Casimir inequalities for the spin-½ Heisenberg sawtooth chain

Each cell n ∈ ℤ has spins aₙ and bₙ of length ½ (ħ = 1), and

H = Σₙ [4 (aₙ·bₙ + bₙ·aₙ₊₁) + 3 aₙ·aₙ₊₁].

Bound the ground-state energy per cell, e, in exact rationals by adding angular momenta.

Bounds and percentage ranges are rounded outwards (lower ends down, upper ends up). The gap and percentages come from the printed bounds.

Averaged over n, let x = ⟨aₙ·bₙ + bₙ·aₙ₊₁⟩/2 and y = ⟨aₙ·aₙ₊₁⟩, so that e = 8x + 3y. A block here is two groups of spins, with one coupling inside each and one between them. The pairs in a group of total length A add up to [A(A + 1) − Σs(s + 1)]/2, and groups of lengths A ≥ B have a scalar product in [−B(A + 1), AB]. A block's lowest level, averaged over its images under the lattice's symmetries, is a linear inequality on the means, and a linear program combines these.

Single bonds give x ≥ −3/4 and y ≥ −3/4, so e ≥ −6 − 9/4 = −33/4 = −8.25.

Blocks of three spins:
- b₁·(a₁ + a₂) ≥ −½×(1 + 1), so x ≥ −1/2 (the last optimum had −3/4).
- (a₁ + b₁ + a₂)² ≥ 3/4 (spin ½ or more) puts its three pairs' sum at or above (3/4 − 3×3/4)/2, so 2x + y ≥ −3/4 (was −9/4).
Then e = 2x + 3(2x + y) ≥ −1 − 9/4 = −13/4 = −3.25. An optimal point is x = −1/2, y = 1/4. Such blocks of four, five or six gain nothing in x and y alone.

All two-group blocks of up to six among seven consecutive spins (ordered a₁, b₁, a₂, …), with 9 unknowns, stay at −13/4.

From above, take products of blocks in which two groups at full length are coupled to their least total spin. The projection theorem gives the moments, and a bond between blocks has their product. Periods of 1, 2, 3 and 4 cells were searched.
- Single spins, repeated every cell: point a₁ up and b₁ down. Then x = −1/4 and y = 1/4, so e ≤ −5/4 = −1.25.
- Pairs, repeated every cell: couple a₁ with b₁ to a singlet, so that ⟨a₁·b₁⟩ = −3/4. Then x = (−3/4 + 0)/2 = −3/8 and y = 0, so e ≤ −3.
- Up to five spins: nothing lower was found.

Numerically, weighted clusters of 13 spins certify e ≥ −3.084 (1 s for the best cluster tried), and a matrix-product state of bond dimension 32 certifies e ≤ −3.065 (1 s). The gap between the rational bounds −13/4 and −3 is 0.250, about 8.2% of |e| ≈ 3.065. By the numerical bounds, the rational lower bound's own error is 66 to 74% of that gap.

The matrix-product state has x = −0.427 and y = 0.117 (uncertified). Its excess over −13/4 is the sum of each inequality's slack times its multiplier:

inequality | slack | multiplier | product
x ≥ −1/2 | 0.073 | 2 | 0.146
2x + y ≥ −3/4 | 0.013 | 3 | 0.039

These products, from the rounded means, add up to 0.185.

With coupling J on the y bonds, e = 8x + Jy. Other blocks then matter too:
- a₂·(a₁ + a₃) ≥ −½×(1 + 1), so y ≥ −1/2.

J | optimal x, y | e ≥
0 to 4 | −1/2, 1/4 | −4 + (1/4)J
4 to 16 | −1/8, −1/2 | −1 − (1/2)J